Moment hierarchy for the spin-2 Heisenberg model on a planar tiling (3⁶; 3².6; 3².6.3².6.3².6), J = (0.6, 1, 1)

Spins 2 sit on an infinite planar tiling with the polygons (3⁶; 3².6; 3².6.3².6.3².6) around its vertices. Its 2D cell has five sites (A, B, C1 to C3), and C1(1,0) is C1 shifted by (1,0) cells. Each cell's twelve bonds form three symmetry classes:
class 1, J₁ = 0.6: B–C1, B–C2, B–C3 (making three-arm stars)
class 2, J₂ = 1: A–C1, A–C1(1,0), A–C2(1,0), A–C2(0,1), A–C3, A–C3(0,1) (making a connected net)
class 3, J₃ = 1: A–B, A–B(1,0), A–B(0,1) (making a connected net)
H = Σ J Sᵢ·Sⱼ counts each bond once, with ħ = 1. Bound the ground-state energy per site, e.

Bounds and proved ranges are rounded outwards (lower ends down, upper ends up), and a tiny safety margin can shift even round values. Gaps and percentages come from the printed numbers.

Let c₁, c₂, c₃ be the means of ⟨S·S⟩ over each class. Then e = 0.36 c₁ + 1.2 c₂ + 0.6 c₃. Squares give a first bound. Their four-spin terms cancel by S×S = iS, and an unbonded pair is given its extreme S·S.
Let S be A's spin, and L₂ the sum over C1, C1(1,0), C2(1,0), C2(0,1), C3, C3(0,1) and L₃ the sum over B, B(1,0), B(0,1). For U = −16.6 S − 2L₂ − 1.6 L₃ + iS×(L₂ + 0.8 L₃) and V = 33.2 + S·(L₂ + 0.8 L₃),
  0 ≤ U†·U + V² = 2755.6 + 161S·L₂ + 129.6 S·L₃ + 10L₂² + 16L₂·L₃ + 6.4 L₃².
On average S·L₂ = 6c₂, S·L₃ = 3c₃, L₂² ≤ 156, L₂·L₃ ≤ 48 + 6c₁ and L₃² ≤ 42, so 96c₁ + 966c₂ + 388.8 c₃ ≥ −5352.4.
Let S be C1's spin, and L₁ the spin of B and L₂ the sum over A, A(−1,0). For U = −3.7 S − 2L₁ − 1.8 L₂ + iS×(L₁ + 0.9 L₂) and V = 7.4 + S·(L₁ + 0.9 L₂),
  0 ≤ U†·U + V² = 136.9 + 32S·L₁ + 29.25 S·L₂ + 10L₁² + 18L₁·L₂ + 8.1 L₂².
On average S·L₁ = c₁, S·L₂ = 2c₂, L₁² = 6, L₁·L₂ = 2c₃ and L₂² ≤ 20, so 32c₁ + 58.5 c₂ + 36c₃ ≥ −358.9.
Multiplying by 1371/2000000 and 0.009194 and adding gives e ≥ −6.9688 + R, with the remainder R = −0.00002 c₁ − 0.00005 c₂ + 0.0025 c₃ (rounded away from zero). Since c₁ ≤ 4, c₂ ≤ 4 and c₃ ≥ −6, R ≥ −0.01528. So e ≥ −6.9841.

Any state bounds e from above. These repeat a unit along the given cell vectors, perhaps with commuting or disjoint gates on top, so that interval arithmetic can evaluate them on the infinite lattice.
optimized unit | repeated by | e ≤
five unentangled spins | (1,0) (0,1) | −5.76 + 10⁻⁶
five spins with 12 commuting gates exp(−iθSᶻSᶻ), one a bond, in local axes | (1,0) (0,1) | −6.0906
one 5-site cluster | (1,0) (0,1) | −5.9163
one 5-site cluster joined by two 2-site gates | (1,0) (0,1) | −5.9811

The matrix ⟨P†Q⟩ over any list of operators is positive semidefinite in every state. A ground state averaged over symmetries keeps its energy, so entries can be equated under translations and 6 point operations, and many vanish or coincide by spin symmetries and time reversal. Optimizing over the remaining entries, or moments, is a semidefinite program, whose dual certificate is verified in interval arithmetic. Lists are centred on A, B and C1, with 1 included, and reach is the sum of an operator's sites' distances from the centre, in bonds. For example, with A, C1, B as sites 0 to 2, the matrix's real part, summed over components, includes
P \ Q | S₀ | S₁ | S₂ | iS₀×S₁ | iS₀×S₂
S₀ | 6 | c₂ | c₃ | −c₂ | −c₃
S₁ | c₂ | 6 | c₁ | c₂ | 0
S₂ | c₃ | c₁ | 6 | 0 | c₃
iS₀×S₁ | −c₂ | c₂ | 0 | 36 − c₂ − ⟨(S₀·S₁)²⟩ | 6c₁ − Re⟨(S₀·S₁)(S₀·S₂)⟩
iS₀×S₂ | −c₃ | 0 | c₃ | 6c₁ − Re⟨(S₀·S₁)(S₀·S₂)⟩ | 36 − c₃ − ⟨(S₀·S₂)²⟩

rung | operators added (how many at each centre) | moments | e ≥ | relative gap to −6.0906 | uncertified c₁, c₂, c₃ | seconds
1 | Sᵢ to reach 1 (10+7+4) | 12 | −8.6401 | 42% | 6.00, −6.00, −6.00 | <0.1
2 | Sᵢ to reach 2 (19+25+19) | 38 | −8.6401 | 42% | 6.00, −6.00, −6.00 | <0.1
3 | Sᵢ·Sⱼ on bonds to reach 2 (15+12+5) | 70 | −8.6401 | 42% | 6.00, −6.00, −6.00 | <0.1
4 | Sᵢ×Sⱼ on bonds to reach 3 (30+30+22) | 226 | −6.3178 | 3.7% | 2.92, −4.22, −3.84 | <0.1
5 | rank-2 SᵢSⱼ on bonds to reach 2 (15+12+5) | 226 | −6.3157 | 3.7% | 2.87, −4.22, −3.81 | <0.1
6 | products of spins two steps apart to reach 2 (117+81+48) | 935 | −6.1337 | 0.71% | 3.91, −4.20, −4.17 | 0.7
7 | three-spin products to reach 2 (144+60+12) | 1258 | −6.1312 | 0.67% | 3.97, −4.21, −4.19 | 2
8 | Sᵢ to reach 3 (49+40+36); Sᵢ·Sⱼ on bonds to reach 4 (36+42+32); rank-2 SᵢSⱼ on bonds to reach 3 (30+30+22); products of spins two steps apart to reach 3 (153+189+96); three-spin products to reach 3 (216+156+84) | 4446 | −6.1283 | 0.62% | 3.98, −4.21, −4.19 | 29
Rank 2 is the symmetric traceless part of the tensor product, and pairs two steps apart get all three products. Three-spin products live on connected triples, as Sᵢ(Sⱼ·Sₖ) and Sᵢ·(Sⱼ×Sₖ). The levels of a bond require −c₁ ≥ −4, but rungs 1, 2 and 3 have −6.00, −6.00 and −6.00. Rung 4 has −2.92.

Starting from rung 7's −6.1312, each group of operators is either dropped or extended by one shell, and the extensions' gains were used to choose rung 8:
operators | e ≥ if dropped | next reach (how many) | moments | e ≥ if extended
Sᵢ | −6.1561 | 3 (49+40+36) | 1737 | −6.1308
Sᵢ·Sⱼ on bonds | −6.1346 | 3 (30+30+22) | 1428 | −6.1308
Sᵢ×Sⱼ on bonds | −6.4323 | 4 (36+42+32) | 1490 | −6.1312
rank-2 SᵢSⱼ on bonds | −6.1312 | 3 (30+30+22) | 1428 | −6.1312
products of spins two steps apart | −6.1450 | 3 (153+189+96) | 1919 | −6.1307
three-spin products | −6.1337 | 3 (216+156+84) | 2951 | −6.1288
Dropping Sᵢ×Sⱼ on bonds costs most, 0.3011 or 742% of that rung's gap. Of the extensions that were run, that of three-spin products gains most, 0.0024 or 5.9% of that rung's gap. Adding products of spins two steps apart gained 0.182 at first, but only 0.0138 of that is lost by dropping them now.

Rung 8 raises the −6.9841 worked out above to −6.1283, with a separate certificate that isn't printed. So −6.1283 ≤ e ≤ −6.0906, which is 0.3306 to 0.3683 below the unentangled state's −5.76. Minimizing and maximizing a mean under rung 7 and e ≤ −6.0906 bounds it too.
symmetry-averaged mean | rung 8, uncertified | best trial state | proved range
c₁ | 3.975 | 3.984 | ≥ 2.385
c₂ | −4.205 | −4.191 | −4.275 to −3.984 (valid, but the solve stopped short)
c₃ | −4.189 | −4.161 | −4.332 to −3.451
S·S on A–C2 (2 steps) | −3.776 | not run | −4.062 to −3.362
S·S on A–A(1,0) (2 steps) | 3.732 | not run | 3.443 to 3.925
S·S on A–C1(1,−1) (3 steps) | −3.799 | not run | −4.143 to −3.292 (valid, but the solve stopped short)
S·S on A–B(1,1) (3 steps) | −3.795 | not run | not run
S·S on A–C2(−1,0) (4 steps) | −3.792 | not run | not run

At other values of J₃, rung 7 and a state with commuting gates, its repeating unit and angles chosen afresh for each row, give these bounds, beside the rung's uncertified means:
J₃ | e ≥ | e ≤ | relative gap | c₁ | c₂ | c₃ | S·S on A–C2
0.25 | −6.1648 | −6.0532 | 1.8% | −4.55 | −4.24 | 3.74 | −3.67
0.5 | −5.6156 | −5.4823 | 2.4% | −4.45 | −4.18 | 3.33 | −3.55
0.75 | −5.6081 | −5.5073 | 1.8% | 0.69 | −4.02 | −2.30 | −3.54
1.25 | −6.7636 | −6.7176 | 0.68% | 3.97 | −4.18 | −4.24 | −3.78
1.5 | −7.4019 | −7.3491 | 0.72% | 3.96 | −4.15 | −4.27 | −3.78
2 | −8.6907 | −8.6215 | 0.80% | 3.93 | −4.10 | −4.32 | −3.78